Pairing of 27 active nucleons in orbits of a spherical Nilsson potential: quasi-spin bounds

Above a frozen core, the model keeps four levels (2s1/2, 0h9/2, 0i13/2, 1f7/2) at ε = 0, 4, 4.8, 4.9 MeV, with room for 1, 5, 7, 4 time-reversed pairs. Of the 27 nucleons, one in 0i13/2 stays unpaired (seniority 1), and its fixed energy 4.8 is left out. With p_j pairs in level j, and S₊ = Σ S_j₊ creating a pair in any state,
H = 8 p₂ + 9.6 p₃ + 9.8 p₄ − G S₊S₋, G = 0.15 MeV.
Bound the lowest energy E in this sector.

Bounds are rounded outwards (lower ones down, upper ones up), and the terms that go into them to the safe side. Gaps come from the printed numbers, unless stated otherwise.

Blocking leaves Ω = 1, 5, 6, 4 places for 13 pairs. The levels are quasi-spins 1/2, 5/2, 3, 2, with S_j₊S_j₋ = p_j(Ω_j − p_j + 1). The Fermi sea p = (1, 5, 6, 1) gives E ≤ 107.4 − 0.15·(1·1 + 5·1 + 6·1 + 1·4) = 105. The total quasi-spin is ≤ 8, so its Casimir gives S₊S₋ ≤ 13·4 = 52 and E ≥ 107.4 − 0.15·52 = 99.6. The state φ that attains 52 fills each level to 13/16, and has energy (13/16)·136.8 − 7.8 ≤ 103.35.

Hole pairs as bosons. The full levels have Σ 2ε_jΩ_j = 136.8, and S₊S₋ = S₋S₊ + 10. Since Ω_j − p_j ≥ S_j₋S_j₊/Ω_j, Cauchy–Schwarz shows that each of the 3 missing pairs takes away at most z, for any z > 9.8 with G Σ Ω_j/(z − 2ε_j) ≤ 1. At z = 11.61 that sum is 0.15·(1/11.61 + 5/3.61 + 6/2.01 + 4/1.81) < 1, so E ≥ 136.8 − 1.5 − 3·11.61 ≥ 100.47.

Cauchy–Schwarz. Here the hole ordering S₊S₋ = S₋S₊ + 10 does better. With weights w = 0.014, 0.25, 0.429, 0.307 of sum 1, S₋S₊ ≤ Σ S_j₋S_j₊/w_j, so H ≥ Σ f_j(p_j) − 1.5 with convex f_j:
f₁ = −(0.15/0.014)(p + 1)(1 − p), increments 10.71
f₂ = 8 p − (0.15/0.25)(p + 1)(5 − p), increments 6.20, 7.40, 8.60, 9.80, 11.00
f₃ = 9.6 p − (0.15/0.429)(p + 1)(6 − p), increments 8.20, 8.90, 9.60, 10.30, 11.00, 11.70
f₄ = 9.8 p − (0.15/0.307)(p + 1)(4 − p), increments 8.82, 9.80, 10.78, 11.75
The 13 smallest increments end at 11.00 (next: 11.00) and give p = (1, 4, 5, 3), so E ≥ 0 + 29 + 45.902 + 27.445 − 1.5 ≥ 100.84.

Two-level pieces. Write H as a sum of three pieces, each with one step of the spectrum and a share of G, so that E is at least the sum of their minima. With q pairs above level k, a piece is tridiagonal in q, for two quasi-spins that Perron–Frobenius makes maximal.
k | piece | quasi-spins | q | lowest ≥
1 | 8 q − 0.0015 S₊S₋ | 1/2, 15/2 | 12 to 13 | 95.926
2 | 1.6 q − 0.1275 S₊S₋ | 3, 5 | 7 to 10 | 5.741
3 | 0.2 q − 0.021 S₊S₋ | 6, 2 | 1 to 4 | −0.512
Piece 1 has diagonal (95.9265, 103.9415) and off-diagonal −0.0015·(√39). Shifted by −95.926, its pivots are 0.000500, 7.8 > 0.
Piece 2 has diagonal (6.865, 8.465, 10.575, 13.195) and off-diagonal −0.1275·(12, √180, √120). Shifted by −5.741, its pivots are 1.12, 0.641, 0.272, 0.27 > 0.
Piece 3 has diagonal (−0.136, −0.188, −0.156, −0.04) and off-diagonal −0.021·(√72, √132, √120). Shifted by 0.512, its pivots are 0.376, 0.240, 0.113, 0.0037 > 0.
Summing all three, E ≥ 101.155.

Barta. No off-diagonal element of H is positive, so E is at least the least local energy Hψ/ψ of any ψ > 0. With the amplitude Π x_j^p_j on each placement of the 13 pairs, Hψ/ψ = Σ 2ε_j p_j − G[13 + (Σ p_j/x_j)(Σ (Ω_j − p_j) x_j)]. For x = 1, 0.2981, 0.1659, 0.1494, the five lowest of the 16 fillings p and the highest are
(0, 3, 6, 4): 120.8 − 0.15·(13 + 73.0039·1.5962) ≥ 101.370
(1, 2, 6, 4): 112.8 − 0.15·(13 + 70.6493·0.8943) ≥ 101.372
(1, 5, 6, 1): 107.4 − 0.15·(13 + 60.6328·0.4482) ≥ 101.373
(1, 5, 3, 4): 108 − 0.15·(13 + 62.6299·0.4977) ≥ 101.374
(1, 5, 5, 2): 107.6 − 0.15·(13 + 61.2985·0.4647) ≥ 101.377
(0, 5, 6, 2): 117.2 − 0.15·(13 + 66.3262·1.2988) ≥ 102.328
So E ≥ 101.370.

The projected BCS state (S₁₊ + 0.29 S₂₊ + 0.15 S₃₊ + 0.14 S₄₊)¹³|blocked⟩/13! has a squared norm of about 1.55×10⁻¹⁵, the t¹³ coefficient of (1 + t) (1 + 0.0841 t)⁵ (1 + 0.0225 t)⁶ (1 + 0.0196 t)⁴. It has ⟨p⟩ ≈ 0.993, 4.62, 4.50, 2.88 and, from unrounded values, Σ 2ε_j⟨p_j⟩ ≤ 108.45177 and ⟨S₊S₋⟩ ≥ 46.82126, so E ≤ 108.45177 − 0.15·46.82126 ≤ 101.4286. Barta's least and greatest local energies Hψ/ψ for a converged ψ > 0 (16 components, 10 ms) give 101.4267 ≤ E ≤ 101.4268, with ⟨p⟩ ≈ 0.993, 4.60, 4.55, 2.86. That upper bound is a gain of 3.5732 MeV on the sea, of which this projected state misses 0.050%.

The column G = 0.15 gives the gap from each lower bound above to 101.4268, as a share of that gain. The other two use their own gains, and retuned, unrounded bounds.
method | G = 0.0375 | G = 0.15 | G = 0.6 | time
Casimir | 187% | 51% | 15% | <1 ms
bosons | 55% | 27% | 13% | 60 ms
Cauchy–Schwarz | 22% | 16% | 18% | 80 ms
two-level pieces | 34% | 7.6% | 1.8% | 40 ms
Barta | 6.7% | 1.6% | 0.18% | 30 ms